Ground-state bootstrap of two coupled Kerr oscillators

Bosonic modes a and b have, with no cut-off on the number of quanta,
  H = a†²a² + a†a + b†²b² − 4b†b + 2(a†b†a + a†ab).
Bound its lowest eigenvalue E₀ on both sides.

Bounds, including derived ones, are rounded outwards (lower ones down, upper ones up). Widths and growth factors come from the printed numbers.

H conserves a†a. Means are taken in a ground state, averaged over all phase rotations that fix H and complex conjugation, so they are real. The equations of motion are
  [a, H] = 2a†a² + 2b†a + 2ab + a
  [b, H] = 2b†b² + 2a†a − 4b
Stationarity, ⟨[O, H]⟩ = 0, gives
  O = b: 2⟨b†b²⟩ + 2⟨a†a⟩ − 4⟨b⟩ = 0
  O = b²: 4⟨b†b³⟩ + 4⟨a†ab⟩ − 6⟨b²⟩ = 0
  O = a†ab: 2⟨a†b†ab²⟩ + 2⟨a†²a²⟩ − 4⟨a†ab⟩ + 2⟨a†a⟩ = 0
No operator lowers the ground energy, so ⟨O†[H, O]⟩ ≥ 0:
  O = a: −2⟨a†²a²⟩ − 4⟨a†ab⟩ − ⟨a†a⟩ ≥ 0
  O = a†: 2⟨a†²a²⟩ + 4⟨a†ab⟩ + 5⟨a†a⟩ + 4⟨b⟩ + 1 ≥ 0
  O = b: −2⟨b†²b²⟩ − 2⟨a†ab⟩ + 4⟨b†b⟩ ≥ 0
  O = b†: 2⟨b†²b²⟩ + 2⟨a†ab⟩ − 4 ≥ 0
  O = a†b: 2⟨a†²b†a²b⟩ − 2⟨a†b†²ab²⟩ − 2⟨a†²a²b⟩ + 4⟨a†b†ab²⟩ + 9⟨a†b†ab⟩ − 2⟨b†²b²⟩ − 4⟨a†ab⟩ + 4⟨b†b²⟩ + 5⟨b†b⟩ ≥ 0

For a short certificate, H equals −17.8 + Σ v†Gv, where the positive pivots of G's Gaussian elimination show that it is a sum of squares:
  v = (b², b†b, a†a, b, b†, 1), G = [0.0277, 0, −0.05037, 0.02672, 0, 0.1544; 0, 0.9723, −0.09034, −0.81272, 0.786, −3.87; −0.05037, −0.09034, 1, 1.065, 0.3587, −0.59884; 0.02672, −0.81272, 1.065, 1.9199, −0.1544, 2.649; 0, 0.786, 0.3587, −0.1544, 0.8478, −3.435; 0.1544, −3.87, −0.59884, 2.649, −3.435, 16.9522], pivots ≈ 0.028, 0.97, 0.90, 0.017, 0.0041, 0.043
    v†Gv = a†²a² − 0.05037(a†b†²a + a†ab²) − 0.18068a†b†ab + b†²b² + 1.4237(a†b†a + a†ab) − 0.19768a†a − 4b†b + 17.8
  v = (ab, b†a, a), G = [0.164, 0.05037, 0.439; 0.05037, 0.01668, 0.1373; 0.439, 0.1373, 1.181], pivots ≈ 0.16, 0.0012, 8.4×10⁻⁴
    v†Gv = 0.05037(a†b†²a + a†ab²) + 0.18068a†b†ab + 0.5763(a†b†a + a†ab) + 1.19768a†a
So E₀ ≥ −17.8.

By themselves, squares O†O with O above degree 2 add nothing, since their leading terms can't cancel. They count in the rows that impose both ⟨O†O⟩ ≥ 0 and ⟨O†[H, O]⟩ ≥ 0. The table has the least and greatest ⟨H⟩ that the constraints allow, for all O up to a degree, from exactly checked semidefinite duals. The width between them is relative to 5.29, the best upper bound's gain over the best coherent state, whose energy is about −12.315.

constraints | free moments | lower | upper | width | seconds
squares only | 13 | −17.681 | none | — | 0.06
both, degree 2 | 18 | −17.681 | −2.14 | 2.9 | 0.1
both, degree 3 | 31 | −17.6036 | −6.40 | 2.1 | 0.2
both, degree 4 | 47 | −17.6036 | −16.93 | 0.13 | 0.7
both, degree 5 | 66 | −17.6036 | −17.40 | 0.038 | 3
both, degree 6 | 88 | −17.60173457 | −17.40 | 0.038 | 12
both, degree 7 | 113 | −17.60173457 | −17.60173456 | 1.9×10⁻⁹ | 43

A trial state with 30 oscillator states a mode gives E₀ ≤ −17.60173456. With constraints left out at degree 6, and a looser tolerance that alone can cost up to 6×10⁻⁸, each bound's distance from the opposite end of the best interval, [−17.60173457, −17.60173456], grows by the factor in brackets:

restriction | lower | upper
O above degree 2 only annihilates | −17.636 (×3.4×10⁶) | −2.45 (×75)
O above degree 2 has at most one creation operator | −17.60173460 (×4.0) | −3.12 (×72)
no O above degree 2 mixes modes | −17.6036 (×1.9×10⁵) | −5.99 (×58)
⟨O†[H, O]⟩ ≥ 0 only to degree 5, stationarity kept | −17.60173459 (×3.0) | −17.40 (×1.0)
⟨O†O⟩ only to degree 5 | −17.60173458 (×2.0) | −17.40 (×1.0)

With ⟨H⟩ at most the trial state's energy, the constraints bound other means, beside uncertified values.

mean of | certified at degree 6 | an optimum with squares only
a†a | [3.99999, 4.00001] | 4.02
b†b | [4.26644, 4.26645] | 4.29
a†²a² | [11.99999, 12.00001] | 12.32
a†b†ab | [17.06576, 17.06577] | 17.27

The best coherent state, rounded to a = −1.8 and b = −1.9, gives E₀ ≤ −12.294. On the Fock states |4, 2⟩, |4, 3⟩, |4, 4⟩, |4, 5⟩, |4, 6⟩,
  H = [10, 8√3, 0, 0, 0; 8√3, 10, 16, 0, 0; 0, 16, 12, 8√5, 0; 0, 0, 8√5, 16, 8√6; 0, 0, 0, 8√6, 22],
and the vector (0.45, −0.85, 1, −0.81, 0.42) gives E₀ ≤ −16.1. The ratio ⟨a†²a²⟩/⟨a†a⟩² is in [0.7499, 0.7501], so the number distribution is narrower than Poisson's.